Temple's bound by hand for the lowest S level of charges −2, −1, +4 with masses 1, 1, ∞

Particles 1, 2 and 3 have charges −2, −1, +4 and masses 1, 1, ∞, and move in continuous space. With ħ = 1,
H = p₁²/2 + p₂²/2 − 8/r₁ − 4/r₂ + 2/r₁₂,
where r₁ and r₂ are measured from particle 3.
The S sector has L = 0 and even parity. Its continuum starts at E∞ = −32, the 1s energy of the pair (1, 3). Enclose its lowest level E₁ with a single exponential, relative to the binding energy B = E∞ − E₁.

Bounds are rounded outwards (lower ones down, upper ones up). Gaps and the final percentages come from the printed numbers.

The next level. Removing the positive term 2/r₁₂ lowers the first levels to −40 (1s1s), −34 (1s2s) and −296/9 (1s3s). On 1s1s and 1s2s, r₁₂ has the matrix D ≈ [0.42824, −0.12974; −0.12974, 1.5145], and by Cauchy–Schwarz 1/r₁₂ is at least the operator that is D⁻¹ on them and 0 elsewhere (Bazley's projection). Adding 2D⁻¹ to their energies gives [−35.2053, 0.4107; 0.4107, −32.6442], with eigenvalues −35.270 and −32.580. 1s3s and the higher states stay put, so, rounding down, E₂ ≥ −32.89. With no level in between, (H − E₁)(H + 32.89) ≥ 0, which is Temple's E₁ ≥ ⟨H⟩ − σ²/(−32.89 − ⟨H⟩) for a state with ⟨H⟩ < −32.89 and variance σ².

An uncorrelated function. Take φ = exp(−8r₁ − r₂), with θᵢ the angle at particle i:
Hφ/φ = −32.5 − 3/r₂ + 2/r₁₂.
Here ⟨1/r₂⟩ = 1 and ⟨1/r₁₂⟩ = 712/729, so ⟨H⟩ ≈ −32.5000 − 3.0000 + 1.9534 = −33.5466, which rounds up to −33.546. Also ⟨1/r₁₂²⟩ = 8320/3969 − (32768/250047) ln(8) ≈ 1.824, ⟨1/r₂²⟩ = 2 and ⟨1/(r₂r₁₂)⟩ = 136/81. The covariances of 1/r₂ and 1/r₁₂ are
[1.000, 0.7023; 0.7023, 0.8701].
Weighted by the coefficients in Hφ/φ, the diagonal gives 9.00 + 3.48 and the cross terms −8.43, so σ² ≈ 4.05. Subtracting 4.05/0.656 gives −39.72 ≤ E₁ ≤ −33.546.

A correlated function. Take φ = exp(−8r₁ − 3.4r₂ + 0.5r₁₂):
Hφ/φ = −38.03 − 0.6/r₂ + 1/r₁₂ + 4 cos θ₁ + 1.7 cos θ₂.
Here ⟨1/r₂⟩ ≈ 2.962, ⟨1/r₁₂⟩ ≈ 2.478, ⟨cos θ₁⟩ ≈ 0.3723 and ⟨cos θ₂⟩ ≈ 0.8760, so ⟨H⟩ ≈ −38.030 − 1.777 + 2.478 + 1.489 + 1.489 = −34.351, which rounds up to −34.35. The covariances of 1/r₂, 1/r₁₂, cos θ₁ and cos θ₂ are
[9.130, 3.265, 0.4081, −0.3569; 3.265, 4.591, −0.09692, −0.2281; 0.4081, −0.09692, 0.2882, −0.02851; −0.3569, −0.2281, −0.02851, 0.05868].
Weighted by the coefficients in Hφ/φ, the diagonal gives 3.29 + 4.59 + 4.61 + 0.17 and the cross terms −7.09, so σ² ≈ 5.57. Subtracting 5.57/1.46 gives −38.17 ≤ E₁ ≤ −34.35.

For scale, a separate calculation with 91 Hylleraas terms gives −34.47968 ≤ E₁ ≤ −34.47896, whose upper end gives B ≈ 2.48. These are several choices of exp(−αr₁ − βr₂ + γr₁₂), some tuned on a coarse grid:
choice | α, β, γ | E₁ ≤ | σ² | E₁ ≥ | gap/B
hydrogenic | 8, 4, 0 | −33.481 | 31.6 | −87.0 | 22
tuned for ⟨H⟩ at γ = 0 | 8, 2.4, 0 | −34.37 | 13.2 | −43.29 | 3.6
tuned for Temple at γ = 0 | 8, 1, 0 | −33.546 | 4.05 | −39.72 | 2.5
tuned for ⟨H⟩ | 8, 2.8, 0.3 | −34.428 | 7.107 | −39.05 | 1.9
tuned for Temple | 8, 3.4, 0.5 | −34.35 | 5.57 | −38.17 | 1.5
exact cusps | 8, 4, 1 | −34.05 | 16.4 | −48.2 | 5.7

One more term, ψ = (1 + t f) exp(−8r₁ − 3.4r₂ + 0.5r₁₂), with t chosen for the lower bound:
f | t | E₁ ≤ | σ² | E₁ ≥ | gap/B
r₁₂² | −0.13 | −34.31 | 4.54 | −37.51 | 1.3
r₁r₂ cos θ₃ | 0.45 | −34.383 | 3.727 | −36.88 | 1.0
r₂² | 0.53 | −34.414 | 4.99 | −37.69 | 1.3
The table leaves out f = r₁₂, (r₁ − r₂)², r₁r₂, r₁, r₂ and (r₁₂ − r₂), each of which removes under 3% of the lower bound's error. For f = r₁r₂ cos θ₃, in Lehmann's form, E₁ ≥ −32.89 + ‖(H + 32.89)ψ‖²/⟨ψ|H + 32.89|ψ⟩ ≈ −32.89 − (7.705 − 7.712t + 8.340t²)/(1.461 + 0.1404t − 0.1914t²), which at t = 0.45 is at least −36.88.

Measured from −34.47896, that function's upper bound is 3.9% of B higher and its lower bound 97% lower, against 220% without repulsion. Bazley's small matrix itself gives E₁ ≥ −35.27, which is 32% lower, and so beats every Temple bound from these one- and two-term functions.